Two electrons in an oblate quantum dot

Two electrons in a trap with frequencies 1, 1 and 1.2 have the relative Hamiltonian H = p² + ¼[x² + y² + 1.44z²] + λ/r on ℝ³, in oscillator units, with λ = 2. E₁ ≤ E₂ ≤ … are its triplet levels that are odd in z, with angular momentum 0 about that axis.

Bounds, including ρ, are rounded outwards (lower ones down, upper ones up). Gaps come from the printed numbers.

At λ = 0, the levels 1.2(i + ½) + (j + 1), with i odd and j = 0, 2, …, begin with 2.8 at (1, 0), 4.8 at (1, 2), 5.2 at (3, 0), 6.8 at (1, 4) and 7.2 at (3, 2). The tangent 2/r ≥ 3/2.3 − r²/2.3³ takes 0.32876 off each squared trap frequency, leaving modes 1.0542 and 0.8193. So E₁ ≥ 3.704 from 1.3043 + 1.5 × 1.0542 + 1 × 0.8193 and E₂ ≥ 5.343 from 1.3043 + 1.5 × 1.0542 + 3 × 0.8193.

Trial functions are rᵏ Y(l, m = 0) exp(−0.275r²), with θ the angle from the z axis and |l| ≤ k ≤ D. H sends rᵏ to [l(l + 1) − k(k + 1)]rᵏ⁻² + λrᵏ⁻¹ + (1.1k + 1.65)rᵏ + (−0.0525 + 0.11 cos²θ)rᵏ⁺², and between l = 1, 3 and 5, cos²θ has diagonal 3/5, 23/45, 59/117 and couplings √(12/175) and √(400/6237).

Levels rise with λ, and if Eₙ₊₁ ≥ ρ, a state with mean η < ρ and variance σ² proves Eₙ ≥ η − σ²/(ρ − η). So start from E₅ ≥ 7.2, and raise λ while the Ritz value of E₄ (D = 28) stays under that.
λ | Ritz values just below η | η − σ²/(ρ − η) | from here on
0.9 | 3.29, 5.17, 5.61 | 7.1249 − (1.5×10⁻²⁵)/(7.2 − 7.1249) | E₄ ≥ 7.124

At λ = 2, take ρ = 7.124. On the lowest three Ritz vectors, each negative eigenvalue μ of H − ρ against (H − ρ)² gives one of Lehmann's lower bounds ρ + 1/μ, from E₃ down. E₁'s gap is relative to its Coulomb shift 1.06.
D | functions | E₃ | E₂ | E₁ | σ² for E₁ | gap | time
4 | 6 | [6.087, 6.119] | [5.596, 5.640] | [3.85711, 3.85734] | 0.00069 | 0.022% | 9 ms
6 | 12 | [6.10800, 6.10852] | [5.6087, 5.6101] | [3.8571569, 3.8571589] | 6.3×10⁻⁶ | 0.00019% | 10 ms
8 | 20 | [6.1083915, 6.1083969] | [5.609589, 5.609606] | [3.857157792, 3.857157805] | 3.9×10⁻⁸ | 1.2×10⁻⁶% | 10 ms
For E₁ alone, ρ = 5.343 would have served too. E₁'s trial state has weights 0.9906, 0.0093 in l = 1, 3, and under 0.0001 in each other l.